The saturation field of the Hubbard model on the square lattice of coupled ladders

Spin-½ electrons move on an infinite two-dimensional lattice with sites A and B in each cell. Each cell's bonds, with the far end's cell offset in brackets, are of three types:
  α (in ladders): A–B, with t = 1
  β (in ladders): A–A(0,1), B–B(0,1), with t = 1
  γ (between ladders): B–A(1,0), with t = 0.8
Each site has four bonds.

  H = −Σ_bonds t T_ij + Σ_sites U d_i,

with T_ij = Σ_σ (c†_iσ c_jσ + h.c.), n_i = n_i↑ + n_i↓ and d_i = n_i↑ n_i↓. Here U = 4. There is n = 1 electron per site. A field adds −ω times the total Sᶻ. What is the least ω = ω_c at which the state with all spins up is a ground state?

Bounds are rounded outwards (lower ones down, upper ones up), and Lanczos's values of Δ up; a tiny safety margin can shift even round values. Percentages come from the printed bounds.

A lower bound on ω_c. The polarized state cannot hop, and is an eigenstate of H with energy 0 per site. If one flipped spin changes H by Δ, a dilute gas of them wins for ω < −Δ. Apply S⁻_A − S⁻_B, summed over the cells R with phase exp(ik·R) at k = (0, π). Lanczos's recursion from this state has the diagonal elements 0, 4, 4, 4, 4 and squared couplings 14.56, 1640/91, ≈13.631, ≈15.572. Numbers marked ≈ are rounded from exact fractions, which the later steps use. Two vectors give Δ = 2 − √(4 + 14.56) ≤ −2.3081, and further ones −3.1474, −3.4421 and −3.5836.
A larger basis has every configuration, up to translation, that H reaches in a few steps from a flip within one site. With 122 of them, the lowest Δ is about −1.390 at k = (0, 0), −2.708 at (0, π/2), −3.665 at (0, π), −2.836 at (2π/3, 2π/3), −0.871 at (π, 0), −2.035 at (π, π/2) and −2.939 at (π, π). At k = (0, π) the proved bounds are:
steps | configurations | ω_c is at least
1 | 10 | 2.3081
2 | 26 | 3.1487
3 | 50 | 3.4610
4 | 82 | 3.5978
6 | 170 | 3.7007
9 | 362 | 3.7398
12 | 626 | 3.7487
The flip can also fall apart. A hole at k = (0, π) changes H by at most −3.8000, and a distant down electron at k = (0, 0) by at most 0.2000, so ω_c ≥ 3.6, which is no better.

An upper bound. Spread the terms of one cell of H − ωSᶻ − μ Σ n_i over equivalent places in a cluster operator h, or in several (I, II, …). The whole is then a positive sum of symmetric copies of these, so if all spins up is lowest in each, it is an exact ground state. The table has the least ω for which this was proved, with each type of term's total shared equally and with the shares optimized. In equal sharing, each of several clusters counts once for every symmetric copy that it has per cell. All sites are equivalent. Sites are named by position, so B10 is site B of cell (1,0).
row | sites | bonds | equal weights | optimized | excess over 3.7487 | seconds
(a) | A00 B00; A00 A01; B00 A10 | 1α; 1β; 1γ | 6.247 | 5.859 | 56% | 0.1
(b) | A00 B00 A01; B00 B01 A10 | 1α 1β; 1β 1γ | 6.308 | 5.275 | 41% | 0.2
(c) | A00 B00 B01 A10 | 1α 1β 1γ | 7.344 | 4.972 | 33% | 0.1
(d) | A00 B00 A01 B01 A10 | 2α 2β 1γ | 5.437 | 4.801 | 28% | 0.4
(e) | B00 A01 B01 B02 A11 | 1α 2β 1γ | 7.102 | 4.745 | 27% | 0.3
(f) | A00 B00 A01 B01 A10 A11 | 2α 3β 2γ | 5.010 | 4.663 | 24% | 0.7
(g) | A00 B00 A01 B01 B02 A11 | 2α 3β 1γ | 6.028 | 4.619 | 23% | 1
(h) | A00 B00 A01 B01 A02 B02 A11 | 3α 4β 1γ | 5.900 | 4.530 | 21% | 3

Row (a), with sites numbered from 1 as listed, has bonds α 12 in I, β 12 in II and γ 12 in III. At ω = 5.86 and μ = 0.931, take
  h on I = −T_12 + 2.106(d_1 + d_2)/2 − 0.483(n_1 + n_2)/2 − 3.084(Sᶻ_1 + Sᶻ_2)/2.
  h on II = −2 T_12 + 4.209(d_1 + d_2)/2 − 0.937(n_1 + n_2)/2 − 6.169(Sᶻ_1 + Sᶻ_2)/2.
  h on III = −0.8 T_12 + 1.685(d_1 + d_2)/2 − 0.442(n_1 + n_2)/2 − 2.467(Sᶻ_1 + Sᶻ_2)/2.
All spins up has −2.025, −4.0215 and −1.6755. With Sᶻ lower by ½, 1, 3/2, … the lowest levels exceed that by about 0.01, 0.0004, 1.55, 3.08 on I; 0.01, 0.0007, 3.10, 6.17 on II; 0.04, 0.0002, 1.27, 2.47 on III. So ω_c ≤ 5.86. The table's 5.859 has a separate certificate, not shown, with less rounded coefficients.

Row (b) has bonds α 12, β 13 in I and β 12, γ 13 in II. At ω = 5.28 and μ = 2.603, take
  h on I = −T_12 − 1.226 T_13 + 3.324 d_1 + 0.413 d_2 + 0.95 d_3 − 1.895 n_1 − 0.439 n_2 − 0.707 n_3 − 3.092 Sᶻ_1 − 1.39 Sᶻ_2 − 1.704 Sᶻ_3.
  h on II = −0.774 T_12 − 0.8 T_13 + 2.35 d_1 + 0.45 d_2 + 0.513 d_3 − 1.344 n_1 − 0.395 n_2 − 0.426 n_3 − 2.186 Sᶻ_1 − 1.076 Sᶻ_2 − 1.112 Sᶻ_3.
All spins up has −6.134 and −4.352. The levels exceed that by about 0.02, 0.002, 0.65, 1.43, 4.19, 6.19 on I; 0.02, 0.001, 0.47, 1.02, 2.96, 4.37 on II. So ω_c ≤ 5.28. The table's 5.275 has a separate certificate.

Row (f) has bonds α 12 34, β 13 24 56, γ 25 46. At ω = 4.67 and μ = 2, take
  h = −(T_12 + T_34)/2 − 0.369 T_13 − 1.553 T_24 − 0.078 T_56 − 0.8(T_25 + T_46)/2 + 1.615(d_1 + d_3)/2 + 5.812(d_2 + d_4)/2 + 0.573(d_5 + d_6)/2 − 0.808(n_1 + n_3)/2 − 2.906(n_2 + n_4)/2 − 0.286(n_5 + n_6)/2 − 2.094(Sᶻ_1 + Sᶻ_3)/2 − 6.15(Sᶻ_2 + Sᶻ_4)/2 − 1.096(Sᶻ_5 + Sᶻ_6)/2.
All spins up has −8.67. The levels exceed that by about 0.12, 0.003, 0.34, 0.49, 0.85, 1.03, 1.95, 2.43, 3.59, 4.03, 7.43, 9.34. So ω_c ≤ 4.67. The table's 4.663 has a separate certificate.

Row (g) has bonds α 12 34, β 13 24 45, γ 46. At ω = 4.63 and μ = 2, take
  h = −0.105 T_12 − 0.895 T_34 − 0.088 T_13 − 1.022 T_24 − 0.89 T_45 − 0.8 T_46 − 0.165 d_1 + 1.074 d_2 + 0.928 d_3 + 4.749 d_4 + 0.746 d_5 + 0.668 d_6 + 0.082 n_1 − 0.537 n_2 − 0.464 n_3 − 2.374 n_4 − 0.373 n_5 − 0.334 n_6 − 0.241 Sᶻ_1 − 1.391 Sᶻ_2 − 1.188 Sᶻ_3 − 4.385 Sᶻ_4 − 1.093 Sᶻ_5 − 0.962 Sᶻ_6.
All spins up has −8.63. The levels exceed that by about 0.001, 0.004, 0.07, 0.27, 0.93, 1.22, 1.97, 2.28, 3.15, 3.45, 7.45, 9.26. So ω_c ≤ 4.63. The table's 4.619 has a separate certificate.

Row (h) is best, and equal weights reach only 5.01. Result: 3.7487 ≤ ω_c ≤ 4.53. So no larger complex can lie more than 0.7813 per flip below the best of the trial states. The upper bound comes from row (h), by a separate certificate that is not shown.